Moments of a positive wave function for a sextic potential in two dimensions

(a) A particle in two dimensions has H = −∇² + V with V = r⁶/4 + r⁴/2 − 2r² (ħ²/2m = 1). E₀ is its lowest energy. Enclose E₀ by the method of Handy and Bessis, with no trial state.
(b) As in (a), with V = 4r⁶ + 2r⁴ − 2r².

Bounds are rounded outwards (lower ones down, upper ones up). Gaps and percentages come from the rounded numbers as printed.

(a) The ground state has no node, so work among radial states. Here ∇²ψ = ψ″ + ψ′/r, with weight r.

The lowest eigenfunction ψ is positive, so μₙ = (r²ⁿ e^(−r⁴/8 − r²/4), ψ) are moments of a positive measure; set μ₀ = 1. Moving H onto the test function gives Eμₙ = (H(r²ⁿ e^(−r⁴/8 − r²/4)), ψ), which fixes each next moment.

Eμ₀ = μ₀ − μ₁/4 gives μ₁ = 4 − 4E. Now μ₁ ≥ 0, that is E ≤ 1.

Eμ₁ = −4μ₀ + 3μ₁ + 7μ₂/4 gives μ₂ = (−16E² + 64E − 32)/7. By Cauchy–Schwarz, μ₀μ₂ − μ₁² ≥ 0, that is −8E² + 18E − 9 ≥ 0. Its real zeros are near 0.75000 and 1.50. It is negative for E ≤ 0.749, so E₀ > 0.749.

Eμ₂ = −16μ₁ + 5μ₂ + 15μ₃/4 gives μ₃ = (−64E³ + 576E² − 3200E + 2432)/105. By Cauchy–Schwarz, μ₁μ₃ − μ₂² ≥ 0, that is −8E⁴ + 50E³ + 113E² − 376E + 206 ≥ 0. Its real zeros are near −3.26, 0.79865, 1.34 and 7.37. It is negative on [0.799, 1], so E₀ < 0.799.

Eμ₃ = −36μ₂ + 7μ₃ + 23μ₄/4 gives μ₄ = (−256E⁴ + 4096E³ − 63488E² + 237568E − 137216)/2415. By Cauchy–Schwarz, μ₂μ₄ − μ₃² ≥ 0, that is −8E⁶ + 114E⁵ + 547E⁴ − 6832E³ − 2072E² + 27400E − 17132 ≥ 0. Its real zeros are near −7.64, −2.32, 0.782261, 1.49, 6.94 and 15.0. It is negative on [0.749, 0.7822], so E₀ > 0.7822.

So 0.7822 ≤ E₀ ≤ 0.7990, a gap of 0.82% of the zero-point energy (2.05). Numerically (uncertified) E₀ ≈ 0.78736. On the same scale the lower bounds 0.7490 and 0.7822 miss it by 1.9% and 0.25%, and the upper bounds 1.0000 and 0.7990 by 10% and 0.57%.

(b) The lowest eigenfunction ψ is positive, so μₙ = (r²ⁿ e^(−r⁴/2 − r²/4), ψ) are moments of a positive measure; set μ₀ = 1. Moving H onto the test function gives Eμₙ = (H(r²ⁿ e^(−r⁴/2 − r²/4)), ψ), which fixes each next moment.

Eμ₀ = μ₀ + 23μ₁/4 gives μ₁ = (4E − 4)/23. Now μ₁ ≥ 0, that is E ≥ 1.

Eμ₁ = −4μ₀ + 3μ₁ + 55μ₂/4 gives μ₂ = (16E² − 64E + 416)/1265. By Cauchy–Schwarz, μ₀μ₂ − μ₁² ≥ 0, that is −32E² + 18E + 543 ≥ 0. Its real zeros are near −3.85 and 4.4102. It is negative for E ≥ 4.42, so E₀ < 4.42.

Eμ₂ = −16μ₁ + 5μ₂ + 87μ₃/4 gives μ₃ = (64E³ − 576E² + 17024E − 22400)/110055. By Cauchy–Schwarz, μ₁μ₃ − μ₂² ≥ 0, that is −32E⁴ + 146E³ + 9209E² − 15784E − 39562 ≥ 0. Its real zeros are near −15.6, −1.40, 3.0662 and 18.5. It is negative on [1, 3.06], so E₀ > 3.06.

So 3.06 ≤ E₀ ≤ 4.42, a gap of 36% of the zero-point energy (3.75). Numerically (uncertified) E₀ ≈ 3.437. On the same scale the lower bounds 1.00 and 3.06 miss it by 65% and 10%, and the upper by 26%.